Free energy of the spin-½ Ising ferromagnet in a tilted field on the square-kagome lattice with two types of bond at T = 2

The infinite square-kagome lattice has sites A to F in each cell (x,y). With a bare letter meaning cell 0, the bonds of type 1 are the translates of A–C, A–F(0,−1), B–C(1,0), B–F(0,−1), C–D, C–E(−1,0), D–F and E–F; those of type 2 are the translates of A–B, A–D, B–E and D–E. Each site has Pauli matrices X, Y, Z, and H is the sum of −ZᵢZⱼ over bonds of type 1, −(1/2) ZᵢZⱼ over bonds of type 2 and −Xᵢ − Zᵢ over sites. Bound f = −T ln tr e^(−H/T) per site.

Bounds are rounded outwards (lower ones down, upper ones up). Gaps and their scale Δ come from the printed numbers, and Δ is rounded up.

Cover the lattice with copies of a tile of N sites. The product of their Gibbs states gives Nf ≤ −T ln tr e^(−H_tile/T) + ⟨cut bonds⟩ (Gibbs–Bogoliubov). For a lower bound, put bonds related by H's symmetries in one class, and divide each coupling in the tile by the share of its class that the tiles keep. H is then the mean of that tiling's symmetric images, and as f is concave in H, Nf is at least the scaled tile's free energy.

The tile 1 = B(−1,0), 2 = A, 3 = C, 4 = D, 5 = E, 6 = F has the trace e^(6.53) + e^(4.35) + e^(4.03) + e^(3.93) + e^(3.57) + … ≈ 1038.1, and the cut bonds add −2.1777, so f ≤ −2.6779. Scaling 1–3, 2–3, 3–4, 4–6, 5–6 by 8/5 and 2–4, 4–5 by 2 makes the trace e^(8.375) + e^(5.64) + e^(4.86) + e^(4.72) + e^(4.30) + … ≈ 5143, so f ≥ −2.8485.

Now order the sites by y, then x, then letter. Give each a shield, a few earlier sites, and let h be its bonds to earlier sites plus its field. By strong subadditivity, f is at least the mean over sites of ⟨h⟩ − T[S(site and shield) − S(shield)]. Each term alone is at least −T ln λmax(R), where R is e^(−h/T) traced over the site.
A has the earlier neighbour F(0,−1), and R has eigenvalues 2.255, 3.386. Its shield then grows by B(−1,0), E(−1,0).
B has the earlier neighbours A, F(0,−1), and R has eigenvalues 2.321 (×2), 2.869, 4.103. Its shield then grows by F(1,−1).
C has the earlier neighbours A, E(−1,0), B(−1,0), and R has eigenvalues 2.255 (×3), 3.386 (×4), 7.985.
D has the earlier neighbours C, A, and R has eigenvalues 2.321 (×2), 2.869, 4.103. Its shield then grows by B.
E has the earlier neighbours D, B, and R has eigenvalues 2.255, 2.521 (×2), 3.386. Its shield then grows by F(1,−1).
F has the earlier neighbours E, D, and R has eigenvalues 2.521 (×3), 5.066. Its shield then grows by F(−1,0).
So −(1/3) ln(3.386 × 4.103 × 7.985 × 4.103 × 3.386 × 5.066) gives f ≥ −2.99. The Markov entropy decomposition instead minimizes that mean over density matrices that agree wherever their images under H's symmetries overlap, with shields grown to k sites. Its gap to the best tiling's f ≤ −2.6779 is given relative to Δ = 1.43, the most that the best lower bound lets f lie below −T ln 2.
k | unknown averages | f ≥ | gap/Δ | time
1 | 120 | −2.8179 | 9.8% | 0.2 s
2 | 139 | −2.8177 | 9.8% | 0.2 s
3 | 453 | −2.8158 | 9.6% | 0.8 s

These are some uncertified averages in the density matrices that attain those bounds, with a dash where none of them holds the sites.
average | k = 1 | k = 2 | k = 3
⟨ZZ⟩ on A, C | 0.885 | 0.886 | 0.889
⟨ZZ⟩ on A, B | 0.857 | 0.857 | 0.860
⟨X⟩ on A | 0.245 | 0.245 | 0.245
⟨Z⟩ on A | 0.918 | 0.918 | 0.924
⟨X⟩ on C | 0.210 | 0.209 | 0.208
⟨Z⟩ on C | 0.946 | 0.946 | 0.952
⟨ZZ⟩ on A, B(−1,0) | 0.899 | 0.857 | 0.855
⟨ZZ⟩ on F(0,−1), B(−1,0) | – | 0.922 | 0.881
⟨ZZ⟩ on A, E(−1,0) | 0.899 | 0.937 | 0.855

For comparison, the high-temperature series −T ln 2 − (7/4)T⁻¹ − 2T⁻² − (155/48)T⁻³ is no bound. It is set beside the bounds on f here.
T | k = 2 ≥ | tiles ≤ | series
8 | −5.821 | −5.762 | −5.801
4 | −3.426 | −3.300 | −3.386
2 | −2.818 | −2.677 | −3.165
1 | −2.784 | −2.733 | −7.672
1/2 | −2.784 | −2.745 | −37.680